SU(4) electrons at fillings 1/5, 3/5 and 5/3 of graphene's N = 1 Landau level, between two metal gates

Electrons with four degenerate flavours on the infinite plane are confined to graphene's N = 1 Landau level, with ν particles per flux quantum. Lengths are in magnetic lengths ℓ, and energies in e²/ℓ. Metal planes lie at distance 5 on both sides. The pair potential is v(r) = Σⱼ (−1)ʲ/√(r² + 100j²), summed over all integers j, with transform v̂(k) = 2π tanh(5k)/k. The level's form factor is F = 1 − (1/4)x, with x = k². We bound ε, the least interaction energy per particle less the uniform mean field, over all flavour states, in this projected model.

Bounds are rounded outwards: lower ones and their terms down, and upper ones (the trial states' energies) up. Gaps and percentages come from the printed numbers.

The guiding centres Rⱼ have a structure factor s = ⟨|Σⱼ exp(ik·Rⱼ)|²⟩/N ≥ 0, averaged over angles and without the mean density's peak. Write x = k² and [f] = ∫s f exp(−x/2) dx. A particle has on average aₘ = 2ν − 2(−1)ᵐ + [Lₘ] ≥ 0 partners of relative angular momentum m, with Laguerre's Lₘ(x). Swapping a pair's flavours gives −(−1)ᵐ, so the SU(4) generators' structure factor, also nonnegative, has moments [Lₘ]′ = 15/2 − (5/4)aₘ for even m and −15/2 + (3/4)aₘ for odd m. With U = (1 − (1/4)x)² v̂/(4π), ε = ε₀ + [U]/2, where ε₀ = −½∫U exp(−x/2) dx = −0.36323, rounded down. Since s ≥ 0, any W ≤ U has [W] ≤ [U], and any Y ≥ 0 has [Y] ≥ 0. A certificate is a W whose moment the constraints bound from below. Interval arithmetic proves each inequality for all x > 0.

ν = 1/5.
W = 0.285L₀ + 0.135L₁ + 0.059L₂ + 0.014L₃ = 0.493 − 0.295x + 0.101x²/2 − 0.014x³/6 ≤ U

x | 0.5 | 1 | 1.8 | 4 | 7.6 | 10 | 15
U | 0.5405 | 0.2812 | 0.1127 | 0 | 0.1469 | 0.3558 | 0.9763
W | 0.3578 | 0.2462 | 0.1120 | −0.0283 | 0.1436 | 0.2597 | −0.4445

So [W] = 0.39 − 0.986ν + 0.285a₀ + 0.135a₁ + 0.059a₂ + 0.014a₃, and ε ≥ −0.36323 + 0.09640 = −0.26683.

ν = 3/5. No short certificate was found that gains much.

ν = 5/3. No short certificate was found that gains much.

Upper bounds come from Hartree–Fock states with full flavours and one partly filled. Uniform occupation f of a flavour gives its particles fε₀. One crystal that converged poorly is left out.

State | ν = 1/5 | ν = 3/5 | ν = 5/3
uniform occupation | −0.0726 | −0.217 | −0.3147
stripes | −0.2000 (period 4.9) | −0.298 (period 4.1) | −0.3405 (period 4.3)
triangular Wigner crystal | −0.2388 | −0.312 (of holes) | −0.3464 (of holes)
triangular crystal of 2-particle bubbles | −0.1440 | −0.295 (of holes) | −0.3374 (of holes)
triangular crystal of 3-particle bubbles | – | −0.271 (of holes) | –

Optimized lower bounds follow, first from the pair constraints up to a given m, and last with one group of them left out.

Constraints | ν = 1/5 | ν = 3/5 | ν = 5/3 | Time
s ≥ 0 alone | −0.3633 | −0.364 | −0.3633 | –
m ≤ 1 | −0.3277 | −0.364 | −0.3633 | 0.04 s
m ≤ 3 | −0.2661 | −0.364 | −0.3633 | 0.05 s
m ≤ 5 | −0.2571 | −0.364 | −0.3633 | 0.08 s
m ≤ 7 | −0.2557 | −0.364 | −0.3633 | 0.09 s
m ≤ 11 | −0.2557 | −0.364 | −0.3633 | 0.1 s
m ≤ 15 | −0.2556 | −0.364 | −0.3633 | 0.2 s
m ≤ 19 | −0.2554 | −0.363 | −0.3633 | 0.2 s
m ≤ 18 without aₘ ≥ 0 | −0.3633 | −0.364 | −0.3633 | –
m ≤ 19 without the flavour channel | −0.2554 | −0.363 | −0.3633 | –

With gaps relative to the best trial energy:
At ν = 1/5, −0.2554 ≤ ε ≤ −0.2388 (7.0%); at maximal polarization, the pair constraints of the one partly filled flavour give ε ≥ −0.2553.
At ν = 3/5, −0.363 ≤ ε ≤ −0.312 (16%); at maximal polarization, the pair constraints of the one partly filled flavour give ε ≥ −0.349.
At ν = 5/3, −0.3633 ≤ ε ≤ −0.3464 (4.9%); at maximal polarization, the pair constraints of the one partly filled flavour give ε ≥ −0.3549.